Free energy of the Blume–Emery–Griffiths model on the square lattice with two types of bond

The infinite square lattice has a site at each integer (x,y). Sites that differ by (1,0) share a bond of type 1, and those that differ by (0,1) share a bond of type 2. Each site has a spin σ = +1, 0 or −1. The Boltzmann weight has a factor 5^(σᵢσⱼ) for each bond of type 1, 3^(σᵢσⱼ) for each bond of type 2, (3/4)^(σᵢ²σⱼ²) for each bond and (1/8)^(σᵢ²) for each site. Bound κ = lim Z^(1/N), where Z sums these weights on a rectangle of N sites with free boundaries. The free energy per site is −kT ln κ.

Bounds are rounded outwards (lower ones down, upper ones up), and the gaps between them come from the printed numbers.

Let λₙ and μₙ be the growth factors of Z per row on an open strip and on a cylinder, with rows of n sites along y. Building Z column by column instead uses a matrix S that is symmetric, because the weights are mirror symmetric. It is also positive semidefinite, by Schur's product theorem, since the matrix of weights along a bond of a row is. Rayleigh's principle for S, with half of a strip as trial vector, gives κ^(n−m) ≥ λₙ/λₘ for any m < n, and tr Sⁿ gives κⁿ ≤ μₙ (Calkin–Wilf).

Each growth factor is the top eigenvalue of a transfer matrix T. Rows equivalent under spatial symmetry or exchanging + with − form one class. Entry (i, j) sums the weights of all rows of class j that can follow one of class i.

Strip of 1, on +, 0: 80T = [39 80; 20 80], so λ₁ = (119 + √8081)/160 ≈ 1.3056.
Strip of 2, on ++, +0, +−, 00: 51200T = [25353 49920 225 51200; 7020 37760 780 51200; 2025 49920 2817 51200; 3600 25600 400 51200] maps (51, 36, 39, 29) to (4583698, 3232600, 3495058, 2605600), so 3495058/39 ≤ 51200λ₂ ≤ 4583698/51. Numerically, λ₂ ≈ 1.7545.
Cylinder of 2, joined both ways round, on ++, +0, +−, 00: 204800T = [228177 199680 225 204800; 63180 151040 780 204800; 18225 199680 2817 204800; 32400 102400 400 204800] maps (22, 12, 11, 9) to (9261729, 5054220, 4671297, 3789200), so 9261729/22 ≤ 204800μ₂ ≤ 4671297/11. Numerically, μ₂ ≈ 2.0560.

Each eigenvalue lies between a Rayleigh quotient and the largest ratio (Tv)ᵢ/vᵢ of a positive vector (Collatz–Wielandt), and what follows uses those enclosures unrounded, or the exact values. The table takes the best m, and gives the least gap so far in ln κ over the estimated entropy, Δ ≈ 0.72 per site.
n | m | κ ≥ | κ ≤ | gap/Δ | time
2 | 1 | 1.3438 | 1.4339 | 9.0% | <0.01 s
3 | 2 | 1.3521 | 1.3816 | 3.0% | <0.01 s
4 | 3 | 1.3546 | 1.3669 | 1.3% | <0.01 s
5 | 4 | 1.3555 | 1.3614 | 0.60% | <0.01 s
6 | 5 | 1.3558 | 1.3589 | 0.32% | <0.01 s
7 | 6 | 1.3560 | 1.3577 | 0.17% | 0.03 s
8 | 7 | 1.35605 | 1.35699 | 0.096% | 0.07 s
9 | 8 | 1.35607 | 1.35663 | 0.057% | 0.3 s
10 | 9 | 1.35608 | 1.35642 | 0.035% | 0.8 s
11 | 10 | 1.35608 | 1.35629 | 0.022% | 3 s
12 | 11 | 1.35609 | 1.35622 | 0.013% | 10 s

Strips and cylinders with rows along x give 1.3558 ≤ κ ≤ 1.3582 up to n = 8.

Altogether 0.304605 ≤ ln κ ≤ 0.304702. With all weights raised to the powers 1 ∓ 0.02, μ₁₂ gives κ ≤ 1.36760 and κ ≤ 1.34513. As ln κ is convex in that power, chords to κ ≥ 1.35609 bound its slope, the mean log weight per site: −0.423 ≤ ⟨ln w⟩ ≤ −0.405. So the entropy has 0.709 ≤ ln κ − ⟨ln w⟩ ≤ 0.728.